Three biased qubits on a chain with ZZ coupling, and one mode with transverse coupling

With Pauli matrices X, Y, Z and an untruncated oscillator a, in units of a's quantum,
H = 0.1(X₁ + X₂ + X₃) + 0.5(Z₁ + Z₂ + Z₃) + Z₁Z₂ + Z₂Z₃ + a†a + 0.8(X₁ − X₂ + X₃)(a + a†).
Bound the ground energy E from below, by sums of squares and by constraints on the ground state's moments.

Bounds are rounded outwards (lower ones down, upper ones up). Gaps and percentages come from the printed numbers.

H is real and commutes with the relabelling (3 → 1, 1 → 3). A Ritz state with up to 25 quanta gives E ≤ −6.06905224, which is S ≈ 3.56 below the uncoupled level at −2.510. Dropping the square A†A with A = 0.8(X₁ − X₂ + X₃) + a leaves −1.92 + 0.1(X₁ + X₂ + X₃) + 0.5(Z₁ + Z₂ + Z₃) + 1.28(X₁X₂ − X₁X₃ + X₂X₃) + Z₁Z₂ + Z₂Z₃, so E ≥ −6.4953, a gap of 0.12 S.

Any other squares A†A may be dropped too, if what remains acts on the qubits alone. Letting A combine a, a† and qubit operators of the same symmetry gives −6.0919, closing 95% of that gap. Further terms in A, the best pair first, with the runners-up in brackets:
X₁X₃a and X₁X₃a†: −6.0708, 99.6% closed (in their place, the pair with Z₁Z₂Z₃a would reach about −6.0834 and that with X₂a −6.0844).
X₂a and X₂a†: −6.06945, 99.9% closed (in their place, the pair with X₁X₂X₃a would reach about −6.06945 and that with (X₁a + X₃a) −6.06947).

Pruned and rounded, such a certificate is H = R + Σ Qᵢⱼvᵢ†vⱼ, with Q positive semidefinite and given by its lower triangle:
v = (1, X₁ + X₃, X₂, X₁X₂X₃, X₁Y₂Y₃ + Y₁Y₂X₃, a, a†, X₁X₃a, X₁X₃a†),
Q = [0.001; 0, 0.644; 0, 0, 0.001; 0, −0.643, 0, 0.644; 0, 0.201, 0, −0.201, 0.064; 0, 0.4, 0, −0.4, 0.125, 0.25; 0, −0.4, 0, 0.4, −0.125, −0.249, 0.25; 0, 0.4, 0, −0.4, 0.125, 0.249, −0.249, 0.25; 0, 0.4, 0, −0.4, 0.125, 0.249, −0.249, 0.249, 0.25].
Expanding reproduces H's terms with oscillators, here up to adjoints and relabelling:
X₁a: 0.4 − 0.4 + 0.4 + 0.4 = 0.8
X₂a: −0.4 − 0.4 = −0.8
a†a: 0.25 + 0.25 + 0.25 + 0.25 = 1
iZ₁Y₂a: −0.125 + 0.125 = 0
X₁X₂X₃a: −0.4 + 0.4 = 0
X₁Y₂Y₃a: 0.125 − 0.125 = 0
a²: −0.249 + 0.249 = 0
X₁X₃a²: 0.249 − 0.249 = 0
X₁X₃a†a: 2·0.249 − 2·0.249 = 0
What remains is R = −2.562 + 0.1(X₁ + X₂ + X₃) + 0.5(Z₁ + Z₂ + Z₃) + 1.286(X₁X₂ + X₂X₃) − 0.402(Y₁Y₂ + Y₂Y₃) + 0.598(Z₁Z₂ + Z₂Z₃) − 0.79X₁X₃ − 0.128Z₁Z₃, whose lowest eigenvalue gives E ≥ −6.188. This short version closes 72% of the first gap.

Allowing every A that is linear in the oscillator is the same as minimizing ⟨H⟩ over moments of degree 2 with all ⟨A†A⟩ ≥ 0, and gives −6.06905285. An eigenstate also has ⟨[H, O]⟩ = 0.
A ground state has ⟨O†[H, O]⟩ ≥ 0 as well, since O cannot lower its energy. One case limits the fourth moment:
O = a²: ⟨1.6(X₁a†²a − X₂a†²a + X₃a†²a) + 2a†²a²⟩ ≤ 0.

In the table O runs over the products whose commutator fits the degree, and ⟨Oᵢ†[H, Oⱼ]⟩ is a positive matrix. A row keeps the bound from a subset of its constraints if that came out higher.
constraints | moments | lower bound | gap/S | time
degree 2: squares | 127 | −6.06905285 | 1.7e-7 | 30 ms
and [H, O] | 127 | −6.06905226* | 5.6e-9 | 50 ms
and O†[H, O] | 127 | −6.06905226* | 5.6e-9 | 0.4 s
degree 4: squares alone | 311 | −6.06905285 | 1.7e-7 | 0.2 s
and O†[H, O] for O = a² | 311 | −6.06905275 | 1.4e-7 | 0.3 s
and [H, O] | 311 | −6.06905226* | 5.6e-9 | 0.3 s
and O†[H, O] | 311 | −6.06905226* | 5.6e-9 | 8 s
*Proved, but the solver was too inaccurate to tell whether these constraints give more.
Squares of degree 4 alone gain nothing, as their quartic terms cannot cancel. The solver's residuals are bounded with the ground state's ‖aᵏψ‖ ≤ 2.4ᵏ, which follows from taking those powers for O.

With ⟨H⟩ held below the Ritz bound, the sixth row encloses these moments of the equal mixture of ground states:
moment | first row's optimum (uncertified) | proved
⟨X₁⟩ | −0.984 | [−0.9839, −0.9838]
⟨Z₁⟩ | −0.109 | [−0.1092, −0.1091]
⟨X₂⟩ | 0.978 | [0.9781, 0.9782]
⟨Z₂⟩ | −0.069 | [−0.0690, −0.0689]
⟨Z₁Z₂⟩ | −0.128 | [−0.1277, −0.1276]
⟨X₁a⟩ | −2.322 | [−2.3221, −2.3220]
⟨X₂a⟩ | 2.310 | [2.3096, 2.3097]
⟨a²⟩ | 5.563 | [5.5629, 5.5630]
⟨a†a⟩ | 5.555 | [5.5547, 5.5548]